Proving the ground-state spin of a six-site cluster with eight bonds as a hopping varies

The six sites have one orbital each, and the eight bonds are 1–2–3–4–5, 1–5, 1–6, 2–6 and 3–6. The Hamiltonian is H = −t Σ hᵢⱼ + Σ εᵢnᵢ + U Σ nᵢ↑nᵢ↓, where hᵢⱼ = Σσ (c†ᵢσ cⱼσ + h.c.) hops along a bond. Here t = −1 and U = 8, so energies are in units of |t|. The site energy εᵢ is −3 on sites 2 and 6, and 0 elsewhere.

Let H(λ) be this Hamiltonian with the hopping on 2–6 multiplied by λ. E(S) is the finite model's lowest energy with four electrons and total spin S. Which spin is lowest at each point of 1 ≤ λ ≤ 2.4?

Lower bounds are rounded down, intervals where the spin is proved are rounded inwards, and those that contain a crossing outwards. Percentages come from the printed intervals.

Values on a grid prove nothing in between, but each E is a minimum of functions linear in λ, and so is concave. It therefore lies above the chord through any two lower bounds, between their points, and below the straight line ⟨H(λ)⟩ of any one trial state, whose slope is that state's hopping energy on the scaled bonds per unit λ. The lower bounds below come from verified Cholesky factorizations (the numbers of multiplets are 105 for S = 0 and 105 for S = 1; 0.2 s in all), and the lines from the lowest state at each point, rounded upwards.

λ | E(0) ≥ | line above E(0) | E(1) ≥ | line above E(1) | other spins ≥
1 | −9.8277 | −9.7207 − 0.1069λ | −9.6808 | −9.5673 − 0.1134λ | −8.6181
1.5 | −9.8922 | −9.6635 − 0.1524λ | −9.7909 | −8.0759 − 1.1432λ | −8.6813
1.605 | −9.9097 | −8.2373 − 1.0419λ | −9.9138 | −7.9911 − 1.1979λ | −8.6967
1.62 | −9.9254 | −8.2203 − 1.0525λ | −9.9318 | −7.9791 − 1.2053λ | −8.6990
1.65 | −9.9573 | −8.1864 − 1.0732λ | −9.9682 | −7.9553 − 1.2198λ | −8.7036
1.7 | −10.0118 | −8.1306 − 1.1065λ | −10.0298 | −7.916 − 1.2433λ | −8.7115
1.8 | −10.1256 | −8.0214 − 1.1689λ | −10.1564 | −7.8389 − 1.2874λ | −8.7278
2 | −10.3707 | −7.8142 − 1.2781λ | −10.4219 | −7.6911 − 1.3653λ | −8.7632
2.4 | −10.9174 | −7.448 − 1.4455λ | −10.9938 | −7.4222 − 1.4881λ | −8.8509

The lines above E(0) from λ = 1 and 1.5 meet at λ ≈ 1.257, at a height of −9.8551. The nearest rival chord, under E(1), is at −9.7374 there and clears both ends too, so S = 0 on that whole interval. Between λ = 1.5 and 1.605, the chord under E(1) minus the line −9.6635 − 0.1524λ above E(0) goes from 0.1012 to −0.005698, which gives S = 0 from 1.5 up to 1.5994. Between λ = 1.605 and 1.5, the chord under E(0) minus the line −7.9911 − 1.1979λ above E(1) goes from 0.0040295 to −0.10425, which gives S = 1 from 1.605 down to 1.6011. The points were chosen one at a time, each near the middle of a long stretch that was still open. Using every interval's chords and the lines from its two ends, they decide this much:

point added | proved | share of the range left open
1 and 2.4 | S = 0 on (1, 1.17); S = 1 on (2.3, 2.4) | 81%
2 | S = 0 on (1, 1.23); S = 1 on (1.94, 2.4) | 51%
1.5 | S = 0 on (1, 1.59); S = 1 on (1.88, 2.4) | 21%
1.8 | S = 0 on (1, 1.59); S = 1 on (1.74, 2.4) | 11%
1.7 | S = 0 on (1, 1.59); S = 1 on (1.68, 2.4) | 6.4%
1.65 | S = 0 on (1, 1.598); S = 1 on (1.637, 2.4) | 2.8%
1.62 | S = 0 on (1, 1.599); S = 1 on (1.614, 2.4) | 1.1%
1.605 | S = 0 on (1, 1.5994); S = 1 on (1.6011, 2.4) | 0.12%

The singlet and the triplet cross somewhere in 1.5994 ≤ λ ≤ 1.6011. At λ = 1.605 their lines' slopes are −1.0419 and −1.1979, so raising λ favours the triplet.